The S–Cl midpoint density in SCl from energy bounds alone

SCl has a bond of 2.00 Å, with z pointing from S to Cl. Ĥ is the Coulomb Hamiltonian of 9 electrons (24 more are frozen) in 8 orbitals: 9σ² 3π⁴ 4π³ of Hartree–Fock (ROHF) in cc-pVTZ, and the 3 virtual combinations with the largest summed exchange integrals with them. Its rounded integrals define a finite-basis problem, not the continuum one. Energies are in mEh, with totals counted from E(ROHF) = −857.032 Eh. The spin-averaged Fock levels are 9σ −551 (54% on Cl), 3π −533/−516, 4π −379/−223, 10σ 321 (59% on S) and 1δ 911/912. Percentages are uncertified weights of orbitals on atoms and, below, of vectors in excitations i → a of the ROHF determinant (only the largest are listed).

ψ is the lowest of 588 ²B₂ states (in C₂v), and A is the S–Cl midpoint density, the density of all electrons halfway between those nuclei (in a₀⁻³). Operators are projected on these states. Enclose ⟨A⟩ in ψ from the concavity of the lowest energy of Ĥ + λA, using a sharp floor under the second level and these trial states, found anew at each λ in fixed orbitals: configuration interaction with at most a given number of unpaired electrons, the seniority. Bounds are rounded outwards. Widths are taken from the printed bounds; other table entries, intermediate steps and diagnostics use unrounded values.

As exceptions, the worked example's bounds on ⟨A⟩, its δ and each λ* come from the printed numbers. The Ritz bound U is rounded up, and Temple's L down.

The ROHF value is 0.167. A's spectrum lies between A₋ = 0.0811 and A₊ = 0.1796. With ψ as a trial state, the lowest ²B₂ level of Ĥ + λ(A − 0.167) obeys E₀(λ) ≤ E₀(0) + λ(⟨A⟩ − 0.167). So ⟨A⟩ is enclosed by a Ritz bound U ≥ E₀(0) and Temple's L = E − σ²/(β − E) ≤ E₀(±λ), where E and σ are a trial state's mean energy and spread. β is the second level (at λ = 0, 90% 3π → 4π) rounded down, and is proved by an untimed Cholesky factorization after lifting the lowest state. λ is in mEh per a₀⁻³.

Seniority 5 (560 functions) has U = −43.650. At λ = 500, L = −44.1869 − 4.9351²/(169 + 44.1869) ≈ −44.302, so ⟨A⟩ ≥ 0.167 + (−44.302 + 43.650)/500 ≈ 0.1656. At λ = −500, L = −43.4968 − 8.3401²/(183 + 43.4968) ≈ −43.804, so ⟨A⟩ ≤ 0.167 + (−43.650 + 43.804)/500 ≈ 0.1674.
λ | E | σ | β | L | ⟨A⟩
−2000 | −45.068 | 16.1 | 199 | −46.136 | ≤ 0.1683
−1000 | −43.698 | 10.9 | 189 | −44.208 | ≤ 0.1676
−500 | −43.497 | 8.34 | 183 | −43.804 | ≤ 0.1674
−200 | −43.545 | 6.94 | 179 | −43.762 | ≤ 0.1676
0 | −43.651 | 6.12 | 176 | −43.822 | –
200 | −43.818 | 5.46 | 173 | −43.956 | ≥ 0.1654
500 | −44.187 | 4.94 | 169 | −44.302 | ≥ 0.1656
1000 | −45.135 | 5.69 | 161 | −45.293 | ≥ 0.1653
2000 | −48.402 | 11.0 | 144 | −49.033 | ≥ 0.1643

Summed over excited states, the uncertified curvature −E₀″(0) is χ = 2×0.00471²/220 (90% 3π → 4π) + 2×0.0208²/678 (96% 9σ → 10σ) + 2×0.00455²/1205 (53% 9σ² → 10σ²) + … ≈ 1.55×10⁻⁶. If the uncertainty δ = U − L(0) = 0.172 and χ stayed constant, ±λ would give a width of 2δ/λ + χλ, which is least, 0.0015, at λ* = √(0.344/(1.55×10⁻⁶)) ≈ 470. Of the actual 0.0018, rounding aside, about 48% comes from curvature, 48% from the errors of L and the rest from the error of U.

For each trial space, trying round λ in a range set by λ*, the excitation gap and A's spread, and with the width in units of 0.00107, the distance from ROHF's 0.16741 to the uncertified true 0.16634:
trial | dimension | ms each | δ | λ* | best λ tried | lower | upper | width
ROHF | 1 | <0.1 | 460 | 24000 | 5000, −10000 | A₋ | A₊ | 92
seniority 1 | 70 | 0.6 | 220 | 17000 | 5000, −10000 | A₋ | A₊ | 92
seniority 3 | 350 | 8 | 130 | 13000 | 10000, −20000 | 0.131 | 0.178 | 44
seniority 5 | 560 | 26 | 0.17 | 470 | ±500 | 0.1656 | 0.1674 | 1.7

Of the uncertified shift, −0.00107, changes of occupation (chiefly 9σ −0.019, 3π −0.029, 10σ +0.023 and 1δ +0.024) supply −0.00068. The other −0.00039 is off-diagonal, A_pq times the density matrix, with its largest term from 9σ–10σ (2×0.0162×(−0.0121) ≈ −0.00039).

Varying S–Cl, with new orbitals but λ kept near its best value above, seniority 5 gives:
S–Cl | ROHF value | β − U | δ | λ | lower | upper
2.00 Å | 0.1674 | 220 | 0.17 | ±500 | 0.1656 | 0.1674
2.30 Å | 0.0974 | 173 | 0.38 | 500, −1000 | 0.0952 | 0.0975
2.70 Å | 0.0479 | 130 | 1.4 | ±2000 | 0.0454 | 0.0481
3.20 Å | 0.02 | 95 | 5.3 | ±2000 | 0.0158 | 0.0217

So ⟨A⟩ falls at each step from 2.00 Å to 3.20 Å.